Temple and Lehmann bounds for a harmonic trap with a Gaussian plug in the p wave

In the continuum in three dimensions, H = −½∇² + V(r) (ħ = 1, unit mass), with V(r) = r²/2 + e^(−2r²). Bound the lowest level E with ℓ = 1, using N-term polynomials in r times r² e^(−1.5r) or in r² times r² e^(−0.5r²) as reduced radial functions. Errors are relative to the kinetic energy.

Bounds are rounded outwards (lower ones down, upper ones up), and Temple's parameter ρ is rounded down. Errors and the gap come from the printed numbers.

Temple's bound, E ≥ ⟨H⟩ − σ²/(ρ − ⟨H⟩) with σ² = ⟨H²⟩ − ⟨H⟩², follows from (H − E)(H − ρ) ≥ 0. It needs a ρ above ⟨H⟩ and no higher than the rest of this sector's spectrum. Interval arithmetic shows V ≥ 0.5r². That harmonic potential, a constant plus ½[b²r²] with b = 1, adds ½[b(4n + 5)] to that constant for n nodes. It therefore has its second level at ½[1·9] ≈ 4.500, so take ρ = 4.5. For reference, node counting gives 2.56045831 < E < 2.56045832, with a kinetic energy near 1.20. The tables give the N-term Ritz upper bound, that state's variance and Temple bound, and Lehmann's lower bound. Brackets give errors from the middle of the node count's interval.

For u = r² e^(−1.5r), Hu/u = 3/r − 1.125 + 0.5r² + e^(−2r²). ⟨1/r⟩ = 3/4 = 0.75, ⟨r²⟩ = 10/3 ≈ 3.333333 and ⟨e^(−2r²)⟩ ≈ 0.07823926, so ⟨H⟩ ≈ 2.86991. The square is 9/r² − 6.75/r + 1.265625 + 3r − 1.125r² + 0.25r⁴ + 6e^(−2r²)/r − 2.25e^(−2r²) + r²e^(−2r²) + e^(−4r²), so ⟨H²⟩ ≈ 6.7500 − 5.0625 + 1.2656 + 5.0000 − 3.7500 + 5.1852 + 0.7136 − 0.1760 + 0.0526 + 0.0281 ≈ 10.0066 and σ² ≈ 1.770. Temple subtracts 1.770/1.630 ≈ 1.086.
With u normalized and ru added, the matrices of 1, H and H² are S ≈ [[1, 1.66667], [1.66667, 3.33333]], H ≈ [[2.86991, 5.07415], [5.07415, 12.173]] and G ≈ [[10.0066, 18.9043], [18.9043, 58.6217]]. From the unrounded entries, Ritz's equation is λ² − 8.68590λ + 16.5390 ≈ 0. Lehmann's bound, the best Temple bound in the span, is the root below ρ of det(G − ρH − λ(H − ρS)), here λ² − 13.4030λ + 20.8519 ≈ 0.
N | Ritz | its σ² | its Temple bound | Lehmann
1 | 2.87 (26%) | 1.77 | 1.78 (65%) | 1.78 (65%)
2 | 2.82 (22%) | 1.83 | 1.73 (69%) | 1.79 (64%)
3 | 2.678 (9.8%) | 0.891 | 2.18 (32%) | 2.35 (18%)
4 | 2.585 (2.0%) | 0.345 | 2.40 (13%) | 2.494 (5.5%)
6 | 2.574 (1.1%) | 0.227 | 2.45 (9.2%) | 2.525 (3.0%)
8 | 2.5615 (0.087%) | 0.0347 | 2.543 (1.5%) | 2.5541 (0.53%)
At N = 8 (1.3 s), the Ritz state's innermost 1% of probability carries 65% of σ², and its outermost 1% carries 23%.

For u = r² e^(−0.5r²), Hu/u = 2.5 + e^(−2r²). ⟨e^(−2r²)⟩ = √3/27 ≈ 0.0641500, so ⟨H⟩ ≈ 2.56415. The square is 6.25 + 5e^(−2r²) + e^(−4r²), so ⟨H²⟩ ≈ 6.25000000 + 0.32075015 + 0.01788854 ≈ 6.5886387 and σ² ≈ 0.013773. Temple subtracts 0.013773/1.9358 ≈ 0.007115.
Adding r²u gives S ≈ [[1, 2.5], [2.5, 8.75]], H ≈ [[2.56415, 6.30346], [6.30346, 26.9374]] and G ≈ [[6.58864, 15.6874], [15.6874, 89.7205]]. From the unrounded entries, Ritz's equation is λ² − 7.142556λ + 11.73515 ≈ 0. Lehmann's is λ² − 7.379680λ + 12.33393 ≈ 0.
N | Ritz | its σ² | its Temple bound | Lehmann
1 | 2.5642 (0.31%) | 0.0138 | 2.5570 (0.29%) | 2.5570 (0.29%)
2 | 2.5619 (0.12%) | 0.00834 | 2.5575 (0.25%) | 2.5580 (0.20%)
3 | 2.56108 (0.052%) | 0.00482 | 2.5585 (0.16%) | 2.5587 (0.15%)
4 | 2.56073 (0.023%) | 0.00265 | 2.5593 (0.097%) | 2.5594 (0.088%)
6 | 2.560511 (0.0044%) | 0.000722 | 2.56013 (0.027%) | 2.56014 (0.027%)
8 | 2.5604683 (0.00083%) | 0.000176 | 2.560377 (0.0068%) | 2.560378 (0.0067%)
At N = 8 (50 ms), the Ritz state's innermost 1% of probability carries 29% of σ², and its outermost 1% carries 21%. The node count's ρ = 4.57 would take Lehmann's bound to 2.560386 (0.0060%).

With ρ = 4.5, the tables give at best 2.560378 ≤ E ≤ 2.5604683, a gap of 0.0075%.